Weighted clusters for the spin-1 Heisenberg model in a field on a four-coordinated cubic net, J = (0.3, 1), h = 3.5

Spins 1 sit on an infinite four-coordinated cubic net. Its 3D cell has twelve sites (A1 to A12), and A8(0,−1,0) is A8 shifted by (0,−1,0) cells. Each cell's 24 bonds form two symmetry classes:
class 1, J₁ = 0.3: A1–A2, A1–A8, A2–A8(0,−1,0), A3–A9, A3–A12, A4–A6(−1,−1,−1), A4–A7, A5–A10(1,0,0), A5–A11, A6–A7, A9–A12(0,0,1), A10–A11 (making chains)
class 2, J₂ = 1: A1–A6, A1–A9, A2–A3, A2–A5, A3–A4, A4–A5(−1,0,−1), A6–A10(1,1,0), A7–A8, A7–A12, A8–A11(0,1,0), A9–A10, A11–A12(0,0,1) (making chains)
H = Σ J Sᵢ·Sⱼ − h Σ Sᶻᵢ counts each bond once, with h = 3.5 and ħ = 1. Bound the ground-state energy per site, e.

Bounds are rounded outwards (lower ones down, upper ones up), and the levels in the term-by-term sum down; a tiny safety margin can shift even round values. Unless stated otherwise, gaps and percentages come from the printed numbers.

Let c₁, c₂ be the means of ⟨S·S⟩ over each class and m that of ⟨Sᶻ⟩ over the sites. Then e = 0.3 c₁ + c₂ − 3.5 m. Let each bond take the field (35/26)|J| from each end. One bond has S·S = −2, −1, 1 at total spin 0, 1, 2, and its lowest levels there are −0.6, −183/260, −33/65 in class 1; −2, −61/26, −22/13 in class 2. Term by term, e ≥ −0.7039 − 61/26 > −3.0501.

Any state bounds e from above. These repeat a unit along the given cell vectors, perhaps with commuting or disjoint gates on top, so that interval arithmetic can evaluate them on the infinite lattice.
optimized unit | repeated by | e ≤
24 unentangled spins | (1,1,0) (1,0,1) (0,1,1) | −2.4778
24 spins with 48 commuting gates exp(−iθSᶻSᶻ), one a bond, in local axes | (1,1,0) (1,0,1) (0,1,1) | −2.5456
three 8-site clusters | (1,1,0) (1,0,1) (0,1,1) | −2.5356
three 8-site clusters joined by six 3-site and two 2-site gates | (1,1,0) (1,0,1) (0,1,1) | −2.5575

For Anderson's cluster bound, spread one cell's total couplings, 3.6 for c₁, 12 for c₂ and −42 for m, over the matching terms in a cluster, to make an operator W. Averaged over its symmetry copies, ⟨W⟩ = 12e in the ground state, so e ≥ λ/12 for its lowest eigenvalue λ. The weights can be tuned, and other terms added with weights that cancel over equivalent places, since neither changes that average. These are five of 35 clusters tried with tuned weights, each the best trade-off of bound and simplicity in its size range, except III, picked as a weaker contrast:
I, A1 with its four neighbours: A1, A6, A9, A2, A8
II, a class-2 bond with four of its six neighbours: A1, A6, A7, A8, A9, A10(1,1,0)
III, a hexagon: A1, A2, A3, A12, A7, A6
IV, A1 with its four neighbours and two further sites: A1, A6, A9, A2, A8, A10, A10(1,1,0)
V, A1 with its four neighbours and four further sites: A1, A6, A9, A2, A8, A3, A7, A10, A10(1,1,0)

The table has certified lower bounds on e, with the number of free weights in brackets. The gap is from a row's best bound to the best trial state's energy, relative to that energy's magnitude, 2.5575.
cluster | sites | bonds by class | equal weights | tuned weights | added one- and two-site terms | added three-site terms | gap | seconds
I | 5 | 2+2 | −3.8177 | −2.6783 (2) | −2.6722 (7) | none free | 4.5% | 0.9
II | 6 | 2+4 | −2.8676 | −2.6449 (4) | −2.6402 (18) | −2.6398 (36) | 3.2% | 2
III | 6 | 3+3 | −2.7650 | −2.7650 (1) | −2.7641 (5) | none free | 8.1% | 0.5
IV | 7 | 2+4 | −3.1255 | −2.6357 (4) | −2.6292 (21) | −2.6291 (49) | 2.8% | 3
V | 9 | 4+6 | −2.8098 | −2.6173 (7) | −2.6075 (59) | not run | 2.0% | 35
On V, tuned weights close 76% of the gap from −2.8098 and added one- and two-site terms 3.9%. The 5 sites of I beat the 6 of III by 0.0919.

Number the sites of V from 1 to 9. Each row's terms share its weight evenly.
for | terms | equal weight | mean in a ground state of that W | tuned weight
c₁ | 1–4, 1–5 | 1.8 | −0.518 | 2.4
c₁ | 2–7, 3–6 | 1.8 | −0.760 | 1.2
c₂ | 1–2, 1–3 | 4 | −1.187 | 8.4
c₂ | 2–9, 3–8 | 4 | −0.553 | 3.1
c₂ | 4–6, 5–7 | 4 | −0.280 | 0.5
m | 1 | −14/3 | 0.279 | −14.9
m | 2, 3 | −28/3 | 0.191 | −17.3
m | 4, 5 | −28/3 | 0.679 | −3.6
m | 6, 7 | −28/3 | 0.651 | −2.2
m | 8, 9 | −28/3 | 0.840 | −4
Equal weights let m be 0.191 on site 2 but 0.840 on the equivalent site 8. Tuning gives these two terms the weights −8.7 and −2.0, and both means become 0.568 in a mixture of the tuned W's lowest states. For total Sᶻ = 4, 5, 6, 7, 8, W's lowest levels are −31.1431, −31.4091, −31.4126, −31.0480, −29.9415, and no other sector goes below the least of them. With these rounded weights, interval Cholesky factorization proves W ≥ −31.4126, so e ≥ −2.6178. The table's −2.6173 comes from a separate certificate, with the weights tuned to seven decimals.

That optimum still tells apart operators that the lattice makes equivalent. Added terms equalize the sets (a), (b) and (c) in turn, each the best of up to four tried, using seven of the 52 further free weights.
set | added terms | mean just before its turn | weight
(a) | SˣSˣ + SʸSʸ on 2–6, 3–7 | −0.619 | 1.12
(a) | SˣSˣ + SʸSʸ on 4–7, 5–6 | −0.690 | −0.69
(a) | SˣSˣ + SʸSʸ on 4–8, 5–9 | −0.685 | −0.43
(b) | Sᶻ₁(Sᶻ₆)², Sᶻ₁(Sᶻ₇)² | 0.362 | −0.07
(b) | (Sᶻ₁)²Sᶻ₆, (Sᶻ₁)²Sᶻ₇ | 0.376 | 0.9
(b) | Sᶻ₂(Sᶻ₅)², Sᶻ₃(Sᶻ₄)² | 0.348 | −0.51
(b) | (Sᶻ₃)²Sᶻ₄, (Sᶻ₂)²Sᶻ₅ | 0.366 | 0.15
(b) | Sᶻ₆(Sᶻ₇)², (Sᶻ₆)²Sᶻ₇ | 0.342 | −0.47
(c) | (Sᶻ₂)²Sᶻ₄, (Sᶻ₃)²Sᶻ₅ | 0.369 | 0.77
(c) | Sᶻ₆(Sᶻ₈)², Sᶻ₇(Sᶻ₉)² | 0.332 | −0.77
The ten earlier weights are now 2.27, 1.33, 8.44, 3.33, 0.23, −15.08, −18.75, −2.7, −1.64, −3.83. With this rounding, W ≥ −31.3402, so e ≥ −2.6117, a gain of 0.0061. With unrounded weights, the three steps bring 55%, 23% and 21% of the gain (99% in all, owing to rounding). The table's −2.6075 comes from a separate certificate, with all 59 free weights tuned to seven decimals.

The best lower bound is the table's entry for V with added one- and two-site terms, whose certificate isn't printed. So −2.6075 ≤ e ≤ −2.5575, which is 0.0797 to 0.1297 below the unentangled state's −2.4778.
uncertified mean | optimum of cluster V | best trial state | difference × coefficient in e
c₁ | −0.3346 | −0.2032 | 0.0394
c₂ | −0.4543 | −0.3795 | 0.0748
m | 0.5865 | 0.6049 | −0.0644
The last column adds up to 0.0498, which differs from cluster V's gap of 0.0500 owing to rounding.

Retuning cluster IV, without added terms, at other values of h gives these bounds, beside its uncertified means:
h | e ≥ | c₁ | c₂ | m
0.5 | −1.7075 | −1.00 | −1.38 | 0.06
1.5 | −1.8437 | −0.96 | −1.23 | 0.22
2.5 | −2.1477 | −0.76 | −0.91 | 0.41
4.5 | −3.3081 | 0.14 | 0.12 | 0.77
5.5 | −4.2001 | 1.00 | 1.00 | 1.00
7.5 | −6.2001 | 1.00 | 1.00 | 1.00
Used as a trial state at another h, the original ground state has energy e + (−m)(h − 3.5), which can't be below that row's bound. Since e ≤ −2.5575, h = 4.5 gives m ≤ (−3.3081 + 2.5575)/(−1) ≤ 0.751 and h = 2.5 gives m ≥ (−2.1477 + 2.5575)/1 ≥ 0.409.